Making a bootstrap see the offset charge of a loop of three Josephson junctions

Superconducting islands 1 and 2 and the ground, 0, are joined by the junctions 1–0 (area 0.75), 1–2 (flux phase π) and 2–0 (two pairs at a time). A junction of the default area, 1, has capacitance C and Josephson energy 0.25, in units of e²/2C. A further capacitance C joins each of 1–0 and 2–0. H = 4(n − g)ᵀc⁻¹(n − g) + V, where c is the capacitance matrix in units of C, nⱼ = −i ∂/∂φⱼ counts Cooper pairs, with no cut-off, the offset charges are g = (0.5, 0.25), and
  V = −0.1875 cos φ₁ + 0.25 cos(φ₁ − φ₂) − 0.25 cos 2φ₂.
Bound the ground energy E₀.

Bounds, including those on the charging energy, ε and the shift, are rounded outwards (lower ones down, upper ones up). Gaps and percentages come from the printed numbers.

Here c = [2.75, −1; −1, 3], so the charging energy at g = 0 is (48n₁² + 32n₁n₂ + 44n₂²)/29. With the offsets it is (192n₁² + 128n₁n₂ + 176n₂² − 224n₁ − 152n₂ + 75)/116. With uⱼ = exp(iφⱼ), n − g has the same commutators as n, so squares alone can't prove more than the ground energy at g = 0. But charges are integers, which makes each of these products P nonnegative:
  n₁(n₁ − 1), n₂(n₂ − 1), (n₁ + n₂)(n₁ + n₂ − 1), (n₁ − n₂)(n₁ − n₂ − 1)

Subtracting
  n₁(n₁ − 1) + 0.3n₂(n₂ − 1) + 0.1(n₁ + n₂)(n₁ + n₂ − 1)
leaves the charging energy (322n₁² + 524n₁n₂ + 648n₂² − 482n₁ − 528n₂ + 375)/580, which is at least 0.3172 for all real n. Its offset can only raise the energy, so E₀ ≥ 0.3172 + min ε, where ε is the local energy of any exp F under (161n₁² + 262n₁n₂ + 324n₂²)/290 + V. Take
  F = 0.29 cos φ₁ − 0.26 cos(φ₁ − φ₂) + 0.06 cos 2φ₂
  ∂₁F = −0.29 sin φ₁ + 0.26 sin(φ₁ − φ₂)
  ∂₂F = −0.26 sin(φ₁ − φ₂) − 0.12 sin 2φ₂
  ε = (−332805 − 153700 cos φ₁ + 45240 cos φ₂ + 135401 cos 2φ₁ + 120432 cos(φ₁ + φ₂) + 290400 cos(φ₁ − φ₂) + 105200 cos 2φ₂ − 45240 cos(2φ₁ − φ₂) + 91176 cos(φ₁ + 2φ₂) − 91176 cos(φ₁ − 2φ₂) + 150748 cos(2φ₁ − 2φ₂) − 120432 cos(φ₁ − 3φ₂) + 46656 cos 4φ₂)/5800000
A sum of squares proves ε ≥ −0.15, so E₀ ≥ 0.1672. On the charge states (0, 0), (0, 1), (1, 0), (2, −1), (2, 0),
  H = [75/116, 0, −0.09375, 0, 0; 0, 99/116, 0.125, 0, 0; −0.09375, 0.125, 43/116, 0.125, −0.09375; 0, 0, 0.125, 467/116, 0; 0, 0, −0.09375, 0, 395/116],
and the vector (0.28, −0.23, 1, −0.03, 0.03) gives E₀ ≤ 0.3090.

Level L imposes ⟨O†O⟩ ≥ 0 on products of up to L of V's exponentials, or up to L − 1 and one charge, and ⟨O†PO⟩ ≥ 0 on products of up to L − 1. The duals are checked exactly. The gap is the distance to the best upper bound, relative to the shift E₀(g) − E₀(0) ≈ 0.332.

L | free moments | lower bound without P | with P | gap | seconds
1 | 23 | −0.09 | 0.16 | 0.42 | 0.02
2 | 138 | −0.0310 | 0.2994 | 0.0045 | 0.6

A trial state with all |nⱼ| ≤ 15 gives E₀ ≤ 0.3009. At g = 0, the last bound without P and a similar trial state put E₀(0) in [−0.0310, −0.0308], so the shift lies in [0.3302, 0.3319].

kept at level 2 (selected cases) | lower bound | part of the full gain
no P | −0.0310 | 0%
only ⟨P⟩ ≥ 0 | 0.2561 | 86.9%
only single islands' P | 0.2862 | 96.0%
only P = n₁(n₁ − 1) | 0.2506 | 85.2%
only P = n₂(n₂ − 1) | 0.0501 | 24.5%
only P = (n₁ + n₂)(n₁ + n₂ − 1) | 0.0341 | 19.7%
everything | 0.2994 | 100%

The last optimum without P has ⟨n⟩ = g, and its least ⟨P⟩ is ⟨n₁(n₁ − 1)⟩ = −0.24, which no integer charge allows.

As the first offset varies, with the products P shifted to follow it:

g₁ | E₀, from level 2 and a trial state
0 | [0.06206, 0.06234]
0.2 | [0.17867, 0.17932]
0.4 | [0.3594, 0.3636]
0.6 | [0.20016, 0.20075]
0.8 | [0.07021, 0.07054]